A one-dimensional mixture of four Bose gases and one Fermi gas with contact repulsion

Spinless particles fill an infinite line, with ħ = 1, total density 1 and pair potentials λc δ(x − x′). We bound the ground-state energy per particle, E, at λ = 0.05, 0.1, 0.5 and 2.

Species | Density | Mass | c with A | c with B | c with C | c with D | c with E
A (boson) | 0.1 | 1 | 3 | 3 | 0 | 1 | 0
B (boson) | 0.1 | 5 | 3 | 8 | 5 | 3 | 0
C (boson) | 0.3 | 1.25 | 0 | 5 | 6 | 4 | 2
D (boson) | 0.3 | 2 | 1 | 3 | 4 | 5 | 3
E (fermion) | 0.2 | 0.5 | 0 | 0 | 2 | 3 | –

Bounds on E and e(γ) are rounded outwards (lower ones down, upper ones up). Gaps come from the printed numbers.

A Lieb–Liniger gas of density n, inverse mass μ and coupling g has the energy density μn³e(γ)/2, with γ = g/(μn). Here e rises from γ at weak coupling to π²/3, and is enclosed from its integral equation, at the unrounded γ. The lowest state of any symmetry is bosonic, so this is a lower bound for any set of species that share μ and g. Split H into such pieces, where the μ's of those that hold a species add to at most its 1/mass, and the g's of those that hold a pair to at most its λc. The pieces' energies add to a lower bound. Like fermions never meet, so their coupling counts as ∞.

λ | Piece | n | μ | g | γ | e(γ) ≥ | Energy
0.05 | BCD | 0.7 | 0.197 | 0.1 | 0.725 | 0.4966 | 0.01678
0.05 | CDE | 0.8 | 0.23 | 0.1 | 0.543 | 0.3923 | 0.02310
0.05 | BC | 0.4 | 0.00276 | 0.0029 | 2.63 | 1.249 | 0.00011
0.05 | DE | 0.5 | 0.0695 | 0.05 | 1.44 | 0.8370 | 0.00364
0.05 | A | 0.1 | 1 | 0.15 | 1.50 | 0.8622 | 0.00043
0.05 | B | 0.1 | 0.00024 | 0.2971 | 12400 | 3.288 | 4×10⁻⁷
0.05 | C | 0.3 | 0.37024 | 0.0971 | 0.874 | 0.5759 | 0.00288
0.05 | E | 0.2 | 1.7005 | ∞ | ∞ | 3.289 | 0.02237
So E ≥ 0.0693. Unused coupling: AB 0.15, AD 0.05, BC 0.1471, BD 0.05.
0.1 | BCD | 0.7 | 0.186 | 0.2 | 1.54 | 0.8768 | 0.02797
0.1 | CDE | 0.8 | 0.24 | 0.2 | 1.04 | 0.6593 | 0.04051
0.1 | BC | 0.4 | 0.014 | 0.022 | 3.93 | 1.569 | 0.00070
0.1 | DE | 0.5 | 0.0695 | 0.1 | 2.88 | 1.319 | 0.00573
0.1 | A | 0.1 | 1 | 0.3 | 3.00 | 1.352 | 0.00068
0.1 | C | 0.3 | 0.36 | 0.178 | 1.65 | 0.9211 | 0.00448
0.1 | E | 0.2 | 1.6905 | ∞ | ∞ | 3.289 | 0.02224
So E ≥ 0.1023. Unused coupling: AB 0.3, AD 0.1, BB 0.578, BC 0.278, BD 0.1.
0.5 | BCD | 0.7 | 0.18 | 1 | 7.94 | 2.140 | 0.0661
0.5 | CDE | 0.8 | 0.305 | 1 | 4.10 | 1.604 | 0.1252
0.5 | BC | 0.4 | 0.02 | 0.13 | 16.3 | 2.617 | 0.0017
0.5 | DE | 0.5 | 0.015 | 0.5 | 66.7 | 3.101 | 0.0029
0.5 | A | 0.1 | 1 | 1.5 | 15.0 | 2.571 | 0.0013
0.5 | C | 0.3 | 0.295 | 0.87 | 9.83 | 2.298 | 0.0092
0.5 | E | 0.2 | 1.68 | ∞ | ∞ | 3.289 | 0.0221
So E ≥ 0.228. Unused coupling: AB 1.5, AD 0.5, BB 2.87, BC 1.37, BD 0.5.
2 | BCD | 0.7 | 0.14 | 4.7 | 48.0 | 3.032 | 0.0728
2 | CDE | 0.8 | 0.358 | 3.26 | 11.4 | 2.399 | 0.2199
2 | BC | 0.4 | 0.0576 | 3.3 | 143 | 3.199 | 0.0059
2 | CE | 0.5 | 0.242 | 0.736 | 6.08 | 1.929 | 0.0292
2 | A | 0.1 | 1 | 6 | 60.0 | 3.081 | 0.0015
2 | B | 0.1 | 0.0024 | 8 | 33300 | 3.288 | 4×10⁻⁶
2 | C | 0.3 | 0.0024 | 0.004 | 5.56 | 1.855 | 0.0001
2 | D | 0.3 | 0.002 | 2.04 | 3400 | 3.286 | 0.0001
2 | E | 0.2 | 1.4 | ∞ | ∞ | 3.289 | 0.0184
So E ≥ 0.347. Unused coupling: AB 6, AD 2, BC 2, BD 1.3, CD 0.04, CE 0.004, DE 2.74.

From above, a group of species shares one Lieb–Liniger wavefunction, with μ averaged over its particles and g over its pairs. Groups that overlap are independent, and add the mean field λc n n′ for each two of their species. Separate domains divide the line; n is then the density inside one, and its energy is weighted by its share.

λ | Group | Domain (share) | n | μ | g | γ | e(γ) ≤ | Energy
0.05 | A | 1 (1) | 0.1 | 1 | 0.15 | 1.50 | 0.8624 | 0.00043
0.05 | BCD | 1 (1) | 0.7 | 41/70 | 227/980 | 0.565 | 0.4052 | 0.04070
0.05 | E | 1 (1) | 0.2 | 2 | ∞ | ∞ | 3.290 | 0.02632
Mean field adds 0.01800, so E ≤ 0.0855.
0.1 | A | 1 (1) | 0.1 | 1 | 0.3 | 3.00 | 1.353 | 0.00068
0.1 | BCD | 1 (1) | 0.7 | 41/70 | 227/490 | 1.13 | 0.7013 | 0.07045
0.1 | E | 1 (1) | 0.2 | 2 | ∞ | ∞ | 3.290 | 0.02632
Mean field adds 0.03600, so E ≤ 0.1335.
0.5 | A | 1 (0.68) | 5/34 | 1 | 1.5 | 10.2 | 2.325 | 0.0025
0.5 | BC | 1 (0.68) | 10/17 | 0.65 | 2.875 | 7.52 | 2.099 | 0.0944
0.5 | E | 1 (0.68) | 5/17 | 2 | ∞ | ∞ | 3.290 | 0.0569
0.5 | D | 2 (0.32) | 15/16 | 0.5 | 2.5 | 5.33 | 1.823 | 0.1202
Mean field adds 0.1103, so E ≤ 0.385.
2 | A | 1 (0.35) | 2/7 | 1 | 6 | 21.0 | 2.748 | 0.0112
2 | C | 1 (0.35) | 6/7 | 0.8 | 12 | 17.5 | 2.657 | 0.2342
2 | B | 2 (0.35) | 2/7 | 0.2 | 16 | 280 | 3.244 | 0.0026
2 | E | 2 (0.35) | 4/7 | 2 | ∞ | ∞ | 3.290 | 0.2149
2 | D | 3 (0.3) | 1 | 0.5 | 10 | 20.0 | 2.725 | 0.2044
So E ≤ 0.668.

Method | λ = 0.05 | λ = 0.1 | λ = 0.5 | λ = 2
E ≥, pieces of one species (0.1 s per λ) | 0.0414 | 0.0500 | 0.072 | 0.081
E ≥, pieces of up to two species (0.1 s) | 0.0601 | 0.0848 | 0.175 | 0.236
E ≥, pieces of up to three species (0.2 s) | 0.0693 | 0.1023 | 0.228 | 0.347
E ≥, pieces of up to four species (0.2 s) | 0.0693 | 0.1023 | 0.228 | 0.347
E ≥, pieces of up to five species (0.2 s) | 0.0693 | 0.1023 | 0.228 | 0.347
E ≤, all independent | 0.0895 | 0.1461 | 0.553 | 2.002
E ≤, one group | 1.4969 | 1.4969 | 1.497 | 1.497
E ≤, all apart | 0.2373 | 0.3427 | 0.735 | 1.081
E ≤, best grouping | 0.0855 | 0.1335 | 0.385 | 0.668
best gap/upper bound | 19% | 23% | 41% | 48%